Twelve s and d bosons between the U(5), O(6) and SU(3) limits: the lowest L = 6 level

In the interacting boson model of a nucleus, twelve bosons occupy one s and five d states. With n_d the number of d bosons, d̃_m = (−1)^m d_(−m) and T_k = [d† × d̃] coupled to rank k,
H = 60 n_d − Q·Q − 2 T₃·T₃, Q = d†s + s†d̃ − 0.8 (√7/2) T₂,
in units of the quadrupole strength. Bound E, the lowest energy with angular momentum L = 6.

After allowing for any numerical error, bounds are rounded outwards (lower ones down, upper ones up), and gaps come from the printed numbers. In the pair matrices, diagonal elements are rounded down, and the others away from zero.

Q = 0.2 Q′ + 0.8 Q″ mixes generators of O(6) and SU(3), so Q·Q = 0.2 Q′·Q′ + 0.8 Q″·Q″ − 0.28 T₂·T₂. In the labels σ of O(6) and τ of O(5), Q′·Q′ = σ(σ + 4) − τ(τ + 3), while Q″·Q″ = C/2 − 3L(L + 1)/8 with the SU(3) Casimir C = λ² + μ² + λμ + 3λ + 3μ, and T₂·T₂ = [4n_d(n_d + 5) − 4τ(τ + 3) + L(L + 1)]/14. Also T₃·T₃ = τ(τ + 3)/2 − L(L + 1)/10. So at L = 6, H = f − 0.2 σ(σ + 4) − 0.4 C, with f = 60.4 n_d + 0.08 n_d² − 0.88 τ(τ + 3) + 21.84, and E is at least the sum of the parts' minima. This L allows τ = 3, 4, 5, 6, 7, … with n_d = τ, τ + 2, …, and f is least at n_d = 3, τ = 3. With σ ≤ 12 and C ≤ 24·27 (at λ = 24, μ = 0), E ≥ 187.92 − 38.4 − 259.2 ≥ −109.68. The first two parts both conserve τ, and together are tridiagonal in n_d, since σ(σ + 4) = 12·16 − P†P with P = d̃·d̃ − s². At τ = 3 the diagonal is (163.92, 284.4, 408.72, 536.88, 668.88) and the off-diagonal −0.2·(√1584, √2184, √1800, √816), with no eigenvalue below 163.39. Next, τ = 4 has none below 212.40, τ = 5 none below 260.23 and τ = 6 none below 306.87, nor do the remaining τ. So E ≥ 163.39 − 259.2 ≥ −95.81.

H is also a sum over 66 pairs, once one-body terms are shared among 11 partners. On the pair states (s², d²) of spin 0, (sd, d²) of spin 2 and d² of spin 4, the pair Hamiltonian, rounded so that its lowest eigenvalues can only fall, is [−0.9091, −4.4722; −4.4722, 13.3745], [2.5527, 2.9934; 2.9934, 7.2945] and 8.9745, with lowest eigenvalues ≥ −2.1938, 1.105 and 8.9745. So E ≥ 66·(−2.1938) ≥ −144.80. Fixing ⟨L·L⟩ = 42 gives −58.61. That optimum is no state, since its unrounded moments give ⟨|d†s − s†d̃|²⟩ ≈ −30 and ⟨T₃·T₃⟩ ≈ −0.92.

Squares of one-body operators can't be negative, so they can be subtracted from H first, as can any multiple of L·L − 42, which vanishes in this sector. The best choice, rounded, is O₁†·O₁ + 1.07 (L·L − 42), with O₁ = −0.4 d†s + 1.5 s†d̃ + 0.2 (√7/2) T₂. The pair matrices become [−0.3737, −1.7889; −1.7889, 25.1663], [−0.0437, 2.5818; 2.5818, 12.8363] and −0.5337, with lowest eigenvalues ≥ −0.4984, −0.542 and −0.5337. So E ≥ 66·(−0.542) ≥ −35.78. Unrounded, the bound is −33.14. Reoptimized, it falls to −57.33 without the squares of rank 2, while any other one kind can be left out to these digits.

The lowest L = 6 states of the three symmetry limits, and diagonalization (243 states), give upper bounds. The relaxations' moments are uncertified.
source | bound on E | ⟨n_d⟩ | ⟨n_d²⟩ | ⟨Q·Q⟩ | ⟨T₃·T₃⟩
U(5) vibrator | ≤ 63.13 | 3.00 | 9.00 | 107.28 | 4.80
O(6) γ-soft rotor | ≤ 144.21 | 5.77 | 36.00 | 192.35 | 4.80
SU(3) rotor | ≤ 186.49 | 7.96 | 65.89 | 269.10 | 10.90
diagonalization | ≤ 30.27 | 3.71 | 14.76 | 179.74 | 6.27
with squares (30 ms) | ≥ −33.14 | 1.27 | 11.59 | 105.01 | 2.29
pairs and L·L (30 ms) | ≥ −58.61 | 1.44 | 17.33 | 147.09 | −0.92
So −33.14 ≤ E ≤ 30.27, with the lower bound from the unrounded squares, which aren't printed. Relative to the quadrupole energy 179.74, the gaps are 78% for the separate Casimirs, 70% for the tridiagonal bound, 49% for pairs with ⟨L·L⟩ fixed and 35% with squares. Those last two fix only the mean of L·L, and mixing 7/100 of the true L = 24 level into the L = 0 one meets that at the energy (7/100)·592.32 + (93/100)·(−76.73) ≈ −29.90, which no positivity condition could exclude.

Two lower bounds and the upper bound, for even L up to 8:
L | tridiagonal | with squares | E ≤
0 | −271.67 | −77.27 | −76.73
2 | −216.05 | −71.17 | −44.98
4 | −157.43 | −56.55 | −9.63
6 | −95.81 | −33.14 | 30.27
8 | −31.20 | −0.98 | 74.80
E(2) − E(0) lies between 5.56 and 32.29, and the ratio [E(4) − E(0)]/[E(2) − E(0)] between 0.63 and 12.07.